Casimir inequalities for the spin-(½, 3/2) Heisenberg sawtooth chain

Each cell n ∈ ℤ has spins aₙ and bₙ of lengths ½ and 3/2 (ħ = 1), and

H = Σₙ [4 (aₙ·bₙ + bₙ·aₙ₊₁) + 3 aₙ·aₙ₊₁].

Bound the ground-state energy per cell, e, in exact rationals by adding angular momenta.

Bounds and percentage ranges are rounded outwards (lower ends down, upper ends up), but a fraction's decimal after ≈ is rounded to the nearest. The gap and percentages come from the printed bounds.

Averaged over n, let x = ⟨aₙ·bₙ + bₙ·aₙ₊₁⟩/2 and y = ⟨aₙ·aₙ₊₁⟩, so that e = 8x + 3y. A block here is two groups of spins, with one coupling inside each and one between them. The pairs in a group of total length A add up to [A(A + 1) − Σs(s + 1)]/2, and groups of lengths A ≥ B have a scalar product in [−B(A + 1), AB]. A block's lowest level, averaged over its images under the lattice's symmetries, is a linear inequality on the means, and a linear program combines these.

Single bonds give x ≥ −5/4 and y ≥ −3/4, so e ≥ −10 − 9/4 = −49/4 = −12.25.

Blocks of three spins:
- a₂·(b₁ + b₂) ≥ −½×(3 + 1), so x ≥ −1 (the last optimum had −5/4).
- With a₁ + a₂ of length 0 or 1, 2 b₁·(a₁ + a₂) + 5 a₁·a₂ is at least 0 − 15/4 = −15/4 or −5 + 5/4 = −15/4, so 4x + 5y ≥ −15/4 (was −35/4).
Then e = (28/5)x + (3/5)(4x + 5y) ≥ −28/5 − 9/4 = −157/20 = −7.85. An optimal point is x = −1, y = 1/20. Such blocks of four, five or six gain nothing in x and y alone.

Bring in the uncoupled p = ⟨bₙ·bₙ₊₁⟩ and q = ⟨aₙ·bₙ₊₁ + bₙ·aₙ₊₂⟩/2, which must cancel in the end:
- With a₁ + b₁ + b₂ of length ½, 3/2, 5/2 or 7/2, 7 a₂·(a₁ + b₁ + b₂) + a₁·b₁ + a₁·b₂ + b₁·b₂ is at least −21/4 − 15/4 = −9, −35/4 − 9/4 = −11, −49/4 + 1/4 = −12 or −63/4 + 15/4 = −12, so 15x + 7y + p + q ≥ −12.
- With a₁ + b₁ of length 1 or 2, −4 b₂·(a₁ + b₁) + 3 a₁·b₁ is at least −6 − 15/4 = −39/4 or −12 + 9/4 = −39/4, so 3x − 4p − 4q ≥ −39/4.
Then e = (5/4)x + (3/7)(15x + 7y + p + q) + (3/28)(3x − 4p − 4q) ≥ −5/4 − 36/7 − 117/112 = −119/16 = −7.4375. An optimal point is x = −1, y = 3/16, p = 9/4, q = −9/16.

All two-group blocks of up to six among seven consecutive spins (ordered a₁, b₁, a₂, …), with 9 unknowns, give e ≥ −7.4249 from 8 inequalities, a separate certificate that is not printed. The uncoupled p and q were picked with hindsight, by trying subsets of the means in this program's certificate.

From above, take products of blocks in which two groups at full length are coupled to their least total spin. The projection theorem gives the moments, and a bond between blocks has their product. Periods of 1, 2, 3 and 4 cells were searched.
- Single spins, repeated every cell: point a₁ up and b₁ down. Then x = −3/4 and y = 1/4, so e ≤ −21/4 = −5.25.
- Pairs, repeated every cell: couple b₁ with a₁ to total spin 1, pointing up, so that ⟨a₁·b₁⟩ = −5/4, ⟨bᶻ₁⟩ = 5/4 and ⟨aᶻ₁⟩ = −1/4. Then x = (−5/4 − 5/16)/2 = −25/32 and y = 1/16, so e ≤ −97/16 = −6.0625.
- Up to five spins, repeated every two cells: couple b₁ + b₂ (spin 3) with a₁ + a₂ (spin 1) to total spin 2, pointing up, so that, for example, ⟨a₁·b₁⟩ = −1, ⟨bᶻ₁⟩ = 4/3 and ⟨aᶻ₁⟩ = −1/3. Then x = (−3×1 − 4/9)/4 = −31/36 and y = (1/4 + 1/9)/2 = 13/72, so e ≤ −457/72 ≈ −6.3472.

Numerically, locally translation-invariant density matrices on 8 spins certify e ≥ −7.30592 (2 s for the best cluster tried), and a matrix-product state of bond dimension 32 certifies e ≤ −7.30584 (0.6 s). The gap between the rational bounds −7.4249 (from all two-group blocks) and −457/72 is 1.08, about 15% of |e| ≈ 7.30584. By the numerical bounds, the rational lower bound's own error is 11 to 12% of that gap.

The matrix-product state has x = −0.9794, y = 0.1766, p = 2.0190 and q = −0.4723 (uncertified). Its excess over −119/16 is the sum of each inequality's slack times its multiplier:

inequality | slack | multiplier | product
x ≥ −1 | 0.0206 | 5/4 | 0.0258
15x + 7y + p + q ≥ −12 | 0.0919 | 3/7 | 0.0394
3x − 4p − 4q ≥ −39/4 | 0.6250 | 3/28 | 0.0670

These products, from the rounded means, add up to 0.1322.

With coupling J on the y bonds, e = 8x + Jy. Keep to coupled pairs. Other blocks then matter too:
- a₂·(a₁ + a₃) ≥ −½×(1 + 1), so y ≥ −1/2.

J | optimal x, y | e ≥
0 to 10 | −1, 1/20 | −8 + (1/20)J
10 to 16 | −5/16, −1/2 | −5/2 − (1/2)J